Heat-bath dynamics of the Lifson–Roig helix–coil model

Each residue of an infinite chain is coil (c) or helical (h). A configuration's weight has a factor 3 for each h between two h's and 1/3 for each h that is next to a c. At rate 1 each site is redrawn given all the others. Bound the generator's gap Δ in equilibrium.

All bounds are rounded outwards (lower ones down, upper ones up). The percentage width comes from the printed bounds, as does the percentage after “at least”, which is rounded down.

Minus the generator is H = Σhᵢ, with projectors hᵢ = 1 − (conditional average over site i). In each context, with a dot for that site, the odds of c:h are
3:1 in cc·cc cc·ch cc·hc ch·cc ch·ch hc·cc hc·ch hc·hc
1:3 in cc·hh ch·hc hc·hh hh·cc hh·ch
1:27 in ch·hh hh·hc
1:243 in hh·hh

Path coupling gives Δ ≥ κ if a one-site difference between two copies always heals faster, by κ, than it spreads. It spreads to a neighbour at the difference of that neighbour's two flip rates. The worst contexts, one for each net rate:
context | healing rate | spreading rates at offsets −2,−1,1,2 | net
cchh·hchh | 1 | 1/2, 5/7, 1/2, 27/854 | −91/122
cchh·hchc | 1 | 1/2, 5/7, 1/2, 3/14 | −13/14
ccch·hccc | 1 | 1/2, 1/2, 1/2, 1/2 | −1
ccch·hhcc | 1 | 1/2, 1/2, 5/7, 1/2 | −17/14
cchh·hhcc | 1 | 1/2, 5/7, 5/7, 1/2 | −10/7
So it fails.

H² is H plus anticommutators, and only nearby ones can be negative. They obey {hᵢ,hⱼ} ≥ −c(hᵢ + hⱼ), with c the largest canonical correlation below 1 between the two sites, given the rest. The leading cases at each distance, one for each nonzero value:
context | joint weights | c²
cc··hc | [[3,1], [1,3]] | 8²/(4·4·4·4) = 1/4
cc··hh | [[3,9], [1,27]] | 72²/(12·28·4·36) = 3/28
ch··hc | [[3,1], [1,27]] | 80²/(4·28·4·28) = 25/49
ch··hh | [[3,9], [1,243]] | 720²/(12·244·4·252) = 75/427
hh··hh | [[1,3], [3,729]] | 720²/(4·732·4·732) = 0.0605
cc·h·cc | [[3,1], [1,3]] | 8²/(4·4·4·4) = 1/4
cc·h·hc | [[3,9], [1,27]] | 72²/(12·28·4·36) = 3/28
cc·h·hh | [[3,81], [1,243]] | 648²/(84·244·4·324) = 27/1708
ch·h·hc | [[1,3], [3,81]] | 72²/(4·84·4·84) = 9/196
ch·h·hh | [[1,27], [3,729]] | 648²/(28·732·4·756) = 0.00677
hh·h·hh | [[1,27], [27,6561]] | 5832²/(28·6588·28·6588) = 0.00100
So c ≤ 5/7 and 1/2 at distances 1 and 2: H² ≥ (1 − 2Σc)H has coefficient −10/7 and fails.

The transfer matrix on cc, ch, hc, hh is [[3,3,0,0], [0,0,1,1], [3,3,0,0], [0,0,1,9]]/3. From x(9x³ − 36x² + 24x + 8) = 0 its top eigenvalue is 3.019, with left vector (1, 1, 2.019, 17.29) and right (1, 2.019, 1, 17.29). Unrounded, these give P(ccc) = 0.00109, P(cch) = 0.00220, P(chc) = 0.00036, P(chh) = 0.00628, P(hcc) = 0.00220, P(hch) = 0.00444, P(hhc) = 0.00628, P(hhh) = 0.97715.

Upper bounds. A test function Σₓe^(ikx)uₓ gives Δ ≤ f/S, its Dirichlet form over its variance, per site. Below, [w] is 1 where the string w occurs and 0 elsewhere. For u = [c] at k = 0, f sums probability × rate × |change|² over one direction of each move that contributes: c(h→c)c 0.00036317 × 3/4 × 1; c(h→c)hc 0.000040095 × 3/4 × 1; c(h→c)hh 0.0062393 × 1/4 × 1; ch(h→c)c 0.000040095 × 3/4 × 1; ch(h→c)hc 0.000039839 × 1/4 × 1; ch(h→c)hh 0.0061994 × 1/28 × 1; hh(h→c)c 0.0062393 × 1/4 × 1; hh(h→c)hc 0.0061994 × 1/28 × 1; hh(h→c)hh 0.96471 × 1/244 × 1. S is the Fourier sum of the covariances at all distances, and both come from unrounded values. The best few distinct bounds from each length of string, with k the best multiple of π/2 or π/3 for each u:
u | mean | covariance at distance 0, 1, … | k | S | f | Δ ≤
[c] | 0.00993 | 0.00983, 0.00319, 0.00135 | 0 | 0.02075 | 0.007859 | 0.379
[cc] | 0.00329 | 0.00328, 0.00108, 0.000350 | 0 | 0.006633 | 0.004269 | 0.644
[hh] | 0.983 | 0.0163, 0.0100, 0.00378 | 0 | 0.0491 | 0.0208 | 0.424
[chh] | 0.00628 | 0.00624, −0.0000394, −0.0000394 | 0 | 0.00603 | 0.00402 | 0.667
[hhh] | 0.977 | 0.0223, 0.0161, 0.00989 | 0 | 0.08691 | 0.04048 | 0.466
[hhhh] | 0.971 | 0.0282, 0.0220, 0.0159, 0.00977 | 0 | 0.1361 | 0.06777 | 0.498
Optimizing u on 3, 4, 5, 7, 9 sites (4, 8, 16, 64, 256 parameters, 0.4 s) gives Δ ≤ 0.373, 0.364, 0.360, 0.357, 0.356 at k = 0.

Lower bounds. Let εₘ be the least nonzero level of m consecutive terms with the worst fixed boundary. Terms more than 2 apart commute, so their products are ≥ 0, and ‖h‖ ≤ 1. Squaring the block and adding its translates, as Knabe did, then gives Δ ≥ (mεₘ − 2²)/(m − 2), which no length below makes positive. A semidefinite program also finds a γ for which H² − γH splits into positive m-term pieces and positive distant products, so Δ ≥ γ.
m | largest matrix | εₘ ≥ | that boundary | unknowns in the program | γ | seconds
3 | 8 | 0.2783 | ch…hc | 96 | 0.0250 | 0.05
4 | 16 | 0.2290 | cc…hc | 448 | 0.107 | 0.1
5 | 32 | 0.1930 | cc…cc | 1920 | 0.191 | 2
6 | 64 | 0.1703 | cc…cc | 7936 | 0.254 | 50
7 | 128 | 0.1694 | cc…cc | – | not run | 0.09
8 | 256 | 0.1783 | cc…cc | – | not run | 0.5

So 0.254 ≤ Δ ≤ 0.356, a width of 29% of the upper bound. The level ε₈ ≤ 0.1784, with 3, 9, 16, 22, 22, 16, 9, 3% of its energy on successive terms (averaged over its degenerate states), lies at least 29% below Δ: the ends put it inside the bulk gap.